Temple's inequality for the Bose–Hubbard model on a triangle

The bonds ⟨ij⟩ are 1–2, 1–3, 2–3. N bosons have H = −Σ t(bᵢ†bⱼ + bⱼ†bᵢ) + Σ U nᵢ(nᵢ − 1)/2. Enclose the lowest eigenvalue E₀ for
  (a) N = 4; t = 1; U = 12
  (b) N = 4; t = 3; U = 8
  (c) N = 4; t = 3; U = −2

Bounds on energies and overlaps are rounded outwards (lower ones down, upper ones up). Percentages come from the rounded numbers as printed.

(a) Use the symmetric wavefunction ψ of the N positions, labelled by the sites' occupations. A hop from a site with n bosons then carries a factor n. No off-diagonal element is positive, so by Perron–Frobenius some ground state is nonnegative and has every symmetry. Up to the site permutations (1 2 3) and (1 2), the amplitudes (with their weights) are ψ₁ on 400 (3), ψ₂ on 310 (24), ψ₃ on 220 (18), ψ₄ on 211 (36). The weight w counts the configurations that share an amplitude, times N!/Π nᵢ!. H is symmetric for the squared norm Σ wψ², and ⟨H⟩ = Σ wψ(Hψ)/Σ wψ². On the amplitudes, H acts as
  (Hψ)₁ = 72ψ₁ − 8ψ₂
  (Hψ)₂ = −ψ₁ + 35ψ₂ − 3ψ₃ − 3ψ₄
  (Hψ)₃ = −4ψ₂ + 24ψ₃ − 4ψ₄
  (Hψ)₄ = −2ψ₂ − 2ψ₃ + 8ψ₄

Delete row and column 4. What is left maps (1, 1, 3) to (64, 25, 68), so none of its levels is below the smallest entry-by-entry ratio of the second vector to the first (Barta). By interlacing, the second level of these equations is at least β = 68/3. Then ⟨(H − E₀)(H − β)⟩ ≥ 0 gives E₀ ≥ ⟨H⟩ − σ²/(β − ⟨H⟩), for a state of variance σ² with ⟨H⟩ < β (Temple), while E₀ ≤ ⟨H⟩.

ψ = (0, 1, 1, 4) has Hψ = (−8, 20, 4, 28), and
  ⟨ψ|ψ⟩ = 24 + 18 + 576 = 618
  ⟨ψ|Hψ⟩ = 480 + 72 + 4032 = 4584
  ⟨Hψ|Hψ⟩ = 192 + 9600 + 288 + 28224 = 38304
So ⟨H⟩ = 4584/618 = 764/103 ≤ 7.4175 and σ² = 38304/618 − (4584/618)² ≈ 6.9616. In terms of the three sums, Temple's bound is (β⟨ψ|Hψ⟩ − ⟨Hψ|Hψ⟩)/(β⟨ψ|ψ⟩ − ⟨ψ|Hψ⟩), so E₀ ≥ [(68/3)·4584 − 38304]/[(68/3)·618 − 4584] = 4100/589 ≥ 6.9609.

ψ = (0, 2, 4, 15) has Hψ = (−16, 13, 28, 108), and
  ⟨ψ|ψ⟩ = 96 + 288 + 8100 = 8484
  ⟨ψ|Hψ⟩ = 624 + 2016 + 58320 = 60960
  ⟨Hψ|Hψ⟩ = 768 + 4056 + 14112 + 419904 = 438840
So ⟨H⟩ = 60960/8484 = 5080/707 ≤ 7.1853 and σ² = 438840/8484 − (60960/8484)² ≈ 0.0972. Then E₀ ≥ [(68/3)·60960 − 438840]/[(68/3)·8484 − 60960] ≥ 7.1790. This state's squared overlap with the ground state is at least (β − ⟨H⟩)/(β − E₀) (Eckart), and so by the lower bound at least 0.999.

Hence 7.1790 ≤ E₀ ≤ 7.1853, a gap of 0.13% of the trial energy's depth below the best unsymmetrized configuration (at 12). Numerically (uncertified) E₀ ≈ 7.18351, so the lower bound has 72% of the slack.

(b) Now
  (Hψ)₁ = 48ψ₁ − 24ψ₂
  (Hψ)₂ = −3ψ₁ + 21ψ₂ − 9ψ₃ − 9ψ₄
  (Hψ)₃ = −12ψ₂ + 16ψ₃ − 12ψ₄
  (Hψ)₄ = −6ψ₂ − 6ψ₃ − 4ψ₄

Delete row and column 4. What is left maps (2, 3, 4) to (24, 21, 28), so β = 7.

ψ = (1, 2, 3, 4) has Hψ = (0, −24, −24, −46), and
  ⟨ψ|ψ⟩ = 3 + 96 + 162 + 576 = 837
  ⟨ψ|Hψ⟩ = −1152 − 1296 − 6624 = −9072
  ⟨Hψ|Hψ⟩ = 13824 + 10368 + 76176 = 100368
So ⟨H⟩ = −9072/837 = −336/31 ≤ −10.8387 and σ² = 100368/837 − (9072/837)² ≈ 2.4364. Then E₀ ≥ [7·(−9072) − 100368]/[7·837 + 9072] ≥ −10.9753.

ψ = (3, 8, 11, 16) has Hψ = (−48, −84, −112, −178), and
  ⟨ψ|ψ⟩ = 27 + 1536 + 2178 + 9216 = 12957
  ⟨ψ|Hψ⟩ = −432 − 16128 − 22176 − 102528 = −141264
  ⟨Hψ|Hψ⟩ = 6912 + 169344 + 225792 + 1140624 = 1542672
So ⟨H⟩ = −141264/12957 ≤ −10.9025 and σ² = 1542672/12957 − (141264/12957)² ≈ 0.1959. Then E₀ ≥ [7·(−141264) − 1542672]/[7·12957 + 141264] ≥ −10.9135. This state's squared overlap with the ground state is at least 0.999.

Hence −10.9135 ≤ E₀ ≤ −10.9025, a gap of 0.058% of the trial energy's depth below the best unsymmetrized configuration (at 8). Numerically E₀ ≈ −10.9086, so the upper bound has 55% of the slack.

(c) Now
  (Hψ)₁ = −12ψ₁ − 24ψ₂
  (Hψ)₂ = −3ψ₁ − 9ψ₂ − 9ψ₃ − 9ψ₄
  (Hψ)₃ = −12ψ₂ − 4ψ₃ − 12ψ₄
  (Hψ)₄ = −6ψ₂ − 6ψ₃ − 14ψ₄

Delete row and column 2. What is left maps (1, 4, 5) to (−12, −76, −94), so β = −19.

ψ = (3, 2, 2, 2) has Hψ = (−84, −63, −56, −52), and
  ⟨ψ|ψ⟩ = 27 + 96 + 72 + 144 = 339
  ⟨ψ|Hψ⟩ = −756 − 3024 − 2016 − 3744 = −9540
  ⟨Hψ|Hψ⟩ = 21168 + 95256 + 56448 + 97344 = 270216
So ⟨H⟩ = −9540/339 = −3180/113 ≤ −28.1415 and σ² = 270216/339 − (9540/339)² ≈ 5.1481. Then E₀ ≥ [−19·(−9540) − 270216]/[−19·339 + 9540] ≥ −28.7048.

ψ = (13, 9, 8, 7) has Hψ = (−372, −255, −224, −200), and
  ⟨ψ|ψ⟩ = 507 + 1944 + 1152 + 1764 = 5367
  ⟨ψ|Hψ⟩ = −14508 − 55080 − 32256 − 50400 = −152244
  ⟨Hψ|Hψ⟩ = 415152 + 1560600 + 903168 + 1440000 = 4318920
So ⟨H⟩ = −152244/5367 ≤ −28.3666 and σ² = 4318920/5367 − (152244/5367)² ≈ 0.0489. Then E₀ ≥ [−19·(−152244) − 4318920]/[−19·5367 + 152244] ≥ −28.3720. This state's squared overlap with the ground state is at least 0.999.

Hence −28.3720 ≤ E₀ ≤ −28.3666, a gap of 0.033% of the trial energy's depth below the best unsymmetrized configuration (at −12). Numerically E₀ ≈ −28.36852, so the lower bound has 64% of the slack.